Entropy of the four-colouring problem on a two-dimensional net with coordination 2, 3, 5 and 6

The infinite net has sites A, B, C and D in each cell (x,y). The bonds are A–A(0,1), A–B, B–B(0,1), B–C, B–D, B–D(0,−1), C–D(−1,0), D–D(0,1) and their translates, where a bare letter means cell 0. Each site has one of the colours a, b, c, d, and δᵢⱼ is 1 for equal colours and 0 otherwise. The Boltzmann weight has a factor (1 − δᵢⱼ) for each bond. Z sums these weights on a box of N sites with free boundaries. Bound p = lim (ln Z)/N, the entropy per site.

Bounds are rounded outwards (lower ones down, upper ones up). Gaps and percentages come from the printed numbers.

Label sublattices by x − y mod 3, and give the states a, b, c, d independent probabilities (1, 0, 0, 0) on A₀; (0, 0, 1/2, 1/2) on A₁; (0, 1, 0, 0) on A₂, B₁ and D₀; (0, 0, 0, 1) on B₀ and D₂; (1/2, 0, 1/2, 0) on B₂ and D₁; (1/3, 1/3, 1/3, 0) on C₀; (1/3, 0, 1/3, 1/3) on C₁; (0, 1/2, 0, 1/2) on C₂, which breaks no exclusion. No state has an entropy above p, so p ≥ 0.4141.

Order the sites by y, then x, then letter, and write the weight as a product of one factor W per site, which depends on that site and on a few earlier ones, its shield. Summing over the last site turns its W into a number R(shield), and so on backwards, so each site multiplies Z by between min R and max R. Moving a positive factor from some sites in one W to their translates in another leaves p unchanged, and can make R more even. Each site is numbered 0, and its shield 1, 2, … is the first k of its list, but always includes those before the semicolon, with which it interacts.
A: A(0,−1); D(0,−1), B(0,−1), D(−1,0), D(1,−1), B(1,−1), B(−1,0), A(1,−1)
B: A, D(0,−1), B(0,−1); D(−1,0), D(1,−1), B(1,−1), B(−1,0), A(1,−1)
C: B, D(−1,0);
D: B, D(0,−1); A, D(1,−1), B(1,−1), D(−1,0), A(1,−1), B(−1,0)
Shield states are listed up to permuting the colours. States that break an exclusion within the shield cannot occur, and are left out.

With nothing moved, only the sites that interact with site 0 matter.
A: W = (1 − δ₀₁), and R = 3 always.
B: With the exclusion already obeyed on 2–3, W = (1 − δ₀₁)(1 − δ₀₂)(1 − δ₀₃), so R(aab) = R(aba) = 2, R(abc) = 1.
C: W = (1 − δ₀₁)(1 − δ₀₂), so R(aa) = 3, R(ab) = 2.
D: With the exclusion already obeyed on 1–2, W = (1 − δ₀₁)(1 − δ₀₂), and R = 2 always.
Hence 3 × 1 × 2 × 2 ≤ e^(4p) ≤ 3 × 2 × 3 × 2, and 0.621 ≤ p ≤ 0.896.

At k = 3, move factors from 1,2 of A to 3,0 of D; 1,2 of B to 0,2 of A; 1,3 of B to 0,3 of A and 2,3 of D to 2,0 of A.
A: With the exclusion already obeyed on 1–3 and 2–3, W = (1 − δ₀₁) · (4/3)^δ₁₂ · 2^(δ₀₂ + δ₀₃) · (7/6)^δ₀₂, and R = 8/3 + 2×4/3 = 16/3 always.
B: With the exclusion already obeyed on 2–3, W = (1 − δ₀₁)(1 − δ₀₂)(1 − δ₀₃) · (1/2)^(δ₁₂ + δ₁₃), and R = 2×1/2 = 1 always.
C: W = (1 − δ₀₁)(1 − δ₀₂), so R(aa) = 3, R(ab) = 2.
D: With the exclusion already obeyed on 1–2 and 1–3, W = (1 − δ₀₁)(1 − δ₀₂) · (3/4)^δ₀₃ · (6/7)^δ₂₃, so R(abb) = 2×6/7 = 12/7, R(abc) = 3/4 + 1 = 7/4.
Hence 16/3 × 1 × 2 × 12/7 ≤ e^(4p) ≤ 16/3 × 1 × 3 × 7/4, and 0.726 ≤ p ≤ 0.834.

Next, arbitrary moved factors are optimized for each side separately, the lower one by a local search. The upper bound is then the Markov entropy decomposition, which replaces the entropy per site by that of a site given its shield. Gaps are relative to Δ ≈ 0.761, the midpoint of the best bounds.
k | shield states | p ≥ | p ≤ | gap/Δ | time
1 | 7 | 0.621 | 0.896 | 36% | 0.1 s
2 | 8 | 0.621 | 0.896 | 36% | 0.1 s
3 | 9 | 0.730 | 0.832 | 13% | 0.1 s
4 | 26 | 0.730 | 0.793 | 8.3% | 0.1 s
5 | 83 | 0.730 | 0.788 | 7.6% | 0.1 s
6 | 250 | 0.746 | 0.779 | 4.3% | 0.2 s
7 | 730 | 0.747 | 0.772 | 3.3% | 0.6 s
8 | 2,170 | 0.7566 | 0.7652 | 1.1% | 8 s

The Bethe approximation, 0.8109, lies 6.0% of Δ above the best upper bound. At k = 6, the upper bound is 0.896 with nothing moved, no better with one-site factors, 0.790 with pairs, 0.785 with triples and 0.779 with four-site factors, as with all factors.